Moment hierarchy for the mixed-spin (1, 1/2) Heisenberg model on the square-kagome lattice, J = (1, −1)

Spins 1 (A sites) and 1/2 (B sites) sit on the infinite square-kagome lattice (corner-sharing triangles around squares and octagons). Its 2D cell has six sites (A1, A2, B1 to B4), and B2(0,1) is B2 shifted by (0,1) cells. Each cell's twelve bonds form two symmetry classes:
class 1, J₁ = 1: A1–B1, A1–B2(0,1), A1–B3, A1–B4(0,1), A2–B1(−1,0), A2–B2(−1,0), A2–B3, A2–B4 (making a connected net)
class 2, J₂ = −1: B1–B2, B1–B3, B2–B4, B3–B4 (making squares)
H = Σ J Sᵢ·Sⱼ counts each bond once, with ħ = 1. Bound the ground-state energy per site, e.

Bounds and proved ranges are rounded outwards (lower ends down, upper ends up). Gaps and percentages come from the printed numbers.

Let c₁, c₂ be the means of ⟨S·S⟩ over each class. Then e = (4/3)c₁ − (2/3)c₂. Squares give a first bound. Their four-spin terms cancel by S×S = iS, and an unbonded pair is given its extreme S·S.
Let S be A1's spin, and L₁ the sum over B1, B2(0,1), B3, B4(0,1). For U = −3S − L₁ + iS×L₁ and V = 3 + S·L₁,
  0 ≤ U†·U + V² = 27 + 15S·L₁ + 3L₁².
On average S·L₁ = 4c₁ and L₁² ≤ 5 + 4c₂, so 60c₁ + 12c₂ ≥ −42.
Multiplying by 1/45 gives e ≥ −0.93334 + R, with the remainder R = −0.93334 c₂ (rounded away from zero). Since c₂ ≤ 1/4, R ≥ −0.23334. So e ≥ −1.1667.

Any state bounds e from above. These repeat a unit along the given cell vectors, perhaps with commuting or disjoint gates on top, so that interval arithmetic can evaluate them on the infinite lattice.
optimized unit | repeated by | e ≤
six unentangled spins | (1,0) (0,1) | −0.8333
six spins with 12 commuting gates exp(−iθSᶻSᶻ), one a bond, in local axes | (1,0) (0,1) | −0.9987
two 12-site clusters | (2,−2) (1,1) | −0.9790
two 12-site clusters joined by two 4-site and two 3-site gates | (2,−2) (1,1) | −1.0268

The matrix ⟨P†Q⟩ over any list of operators is positive semidefinite in every state. A ground state averaged over symmetries keeps its energy, so entries can be equated under translations and 8 point operations, and many vanish or coincide by spin symmetries and time reversal. Optimizing over the remaining entries, or moments, is a semidefinite program, whose dual certificate is verified in interval arithmetic. Lists are centred on A1 and B1, with 1 included, and reach is the sum of an operator's sites' distances from the centre, in bonds. For example, with A1, B1, B3 as sites 0 to 2, the matrix's real part, summed over components, includes
P \ Q | S₀ | S₁ | S₂ | iS₀×S₁ | iS₀×S₂
S₀ | 2 | c₁ | c₁ | −c₁ | −c₁
S₁ | c₁ | 3/4 | c₂ | c₁ | 0
S₂ | c₁ | c₂ | 3/4 | 0 | c₁
iS₀×S₁ | −c₁ | c₁ | 0 | 1 − (1/2)c₁ | 2c₂ − Re⟨(S₀·S₁)(S₀·S₂)⟩
iS₀×S₂ | −c₁ | 0 | c₁ | 2c₂ − Re⟨(S₀·S₁)(S₀·S₂)⟩ | 1 − (1/2)c₁

rung | operators added (how many at each centre) | moments | e ≥ | relative gap to −1.0268 | uncertified c₁, c₂ | seconds
1 | Sᵢ to reach 1 (5+5) | 7 | −2.1330 | 108% | −1.22, 0.75 | <0.1
2 | Sᵢ to reach 4 (41+41) | 72 | −2.1330 | 108% | −1.22, 0.75 | <0.1
3 | Sᵢ·Sⱼ on bonds to reach 5 (32+30) | 164 | −1.2908 | 26% | −0.84, 0.25 | <0.1
4 | Sᵢ×Sⱼ on bonds to reach 6 (36+38) | 379 | −1.0894 | 6.1% | −0.70, 0.23 | 0.2
5 | rank-2 SᵢSⱼ on bonds to reach 5 (32+30) | 379 | −1.0894 | 6.1% | −0.70, 0.23 | 0.2
6 | products of spins two steps apart to reach 3 (60+63) | 946 | −1.0733 | 4.5% | −0.70, 0.22 | 0.9
7 | three-spin products to reach 3 (56+56) | 1389 | −1.0636 | 3.6% | −0.69, 0.22 | 2
8 | Sᵢ to reach 8 (145+143); Sᵢ×Sⱼ on bonds to reach 11 (136+132); products of spins two steps apart to reach 6 (222+213); three-spin products to reach 5 (120+116) | 6974 | −1.0549 | 2.7% | −0.68, 0.22 | 150
Rank 2 is the symmetric traceless part of the tensor product, and pairs two steps apart get all three products. Three-spin products live on connected triples, as Sᵢ(Sⱼ·Sₖ) and Sᵢ·(Sⱼ×Sₖ). The levels of a two-arm star require 2c₁ ≥ −1.5, but rungs 1, 2 and 3 have −2.44, −2.44 and −1.68. Rung 4 has −1.40.

Starting from rung 7's −1.0636, each group of operators is either dropped or extended by one shell, and the extensions' gains were used to choose rung 8:
operators | e ≥ if dropped | next reach (how many) | moments | e ≥ if extended
Sᵢ | −1.0771 | 5 (61+59) | 1647 | −1.0618
Sᵢ·Sⱼ on bonds | −1.0646 | 6 (36+38) | 1439 | −1.0636
Sᵢ×Sⱼ on bonds | −1.0809 | 7 (56+58) | 1655 | −1.0613
rank-2 SᵢSⱼ on bonds | −1.0636 | 6 (36+38) | 1439 | −1.0636
products of spins two steps apart | −1.0704 | 4 (108+102) | 1842 | −1.0622
three-spin products | −1.0733 | 4 (88+92) | 2024 | −1.0628
Dropping Sᵢ×Sⱼ on bonds costs most, 0.0173 or 47% of that rung's gap. Of the extensions that were run, that of Sᵢ×Sⱼ on bonds gains most, 0.0023 or 6.3% of that rung's gap. Adding Sᵢ·Sⱼ on bonds gained 0.8422 at first, but only 0.001 of that is lost by dropping them now.

Rung 8 raises the −1.1667 worked out above to −1.0549, with a separate certificate that isn't printed. So −1.0549 ≤ e ≤ −1.0268, which is 0.1935 to 0.2216 below the unentangled state's −0.8333. Quantum Monte Carlo on 864 sites at temperature 1/20 gives an uncertified −1.0369 ± 0.0002, 64% of the way from the lower bound to the upper. Minimizing and maximizing a mean under rung 7 and e ≤ −1.0268 bounds it too.
symmetry-averaged mean | rung 8, uncertified | best trial state | proved range
c₁ | −0.682 | −0.662 | −0.693 to −0.647
c₂ | 0.218 | 0.216 | 0.169 to 0.246
S·S on A1–B2 (2 steps) | −0.391 | not run | −0.540 to −0.215
S·S on A1–A2 (2 steps) | 0.769 | not run | 0.487 to 0.948
S·S on A1–B1(−1,0) (3 steps) | −0.357 | not run | −0.545 to −0.085
S·S on A1–A1(0,1) (3 steps) | 0.710 | not run | ≥ 0.160
S·S on A1–A1(1,0) (4 steps) | 0.663 | not run | not run

At other values of J₂, rung 7 and a state with commuting gates, its repeating unit and angles chosen afresh for each row, give these bounds, beside the rung's uncertified means:
J₂ | e ≥ | e ≤ | relative gap | c₁ | c₂ | S·S on A1–B2
−1.75 | −1.1755 | −1.1108 | 5.8% | −0.68 | 0.23 | −0.44
−1.5 | −1.1378 | −1.0733 | 6.0% | −0.68 | 0.23 | −0.43
−1.25 | −1.1005 | −1.0359 | 6.2% | −0.69 | 0.22 | −0.42
−0.75 | −1.0273 | −0.9618 | 6.8% | −0.69 | 0.22 | −0.39
−0.5 | −0.9916 | −0.9251 | 7.2% | −0.69 | 0.21 | −0.37
0 | −0.9228 | −0.8526 | 8.2% | −0.69 | 0.20 | −0.33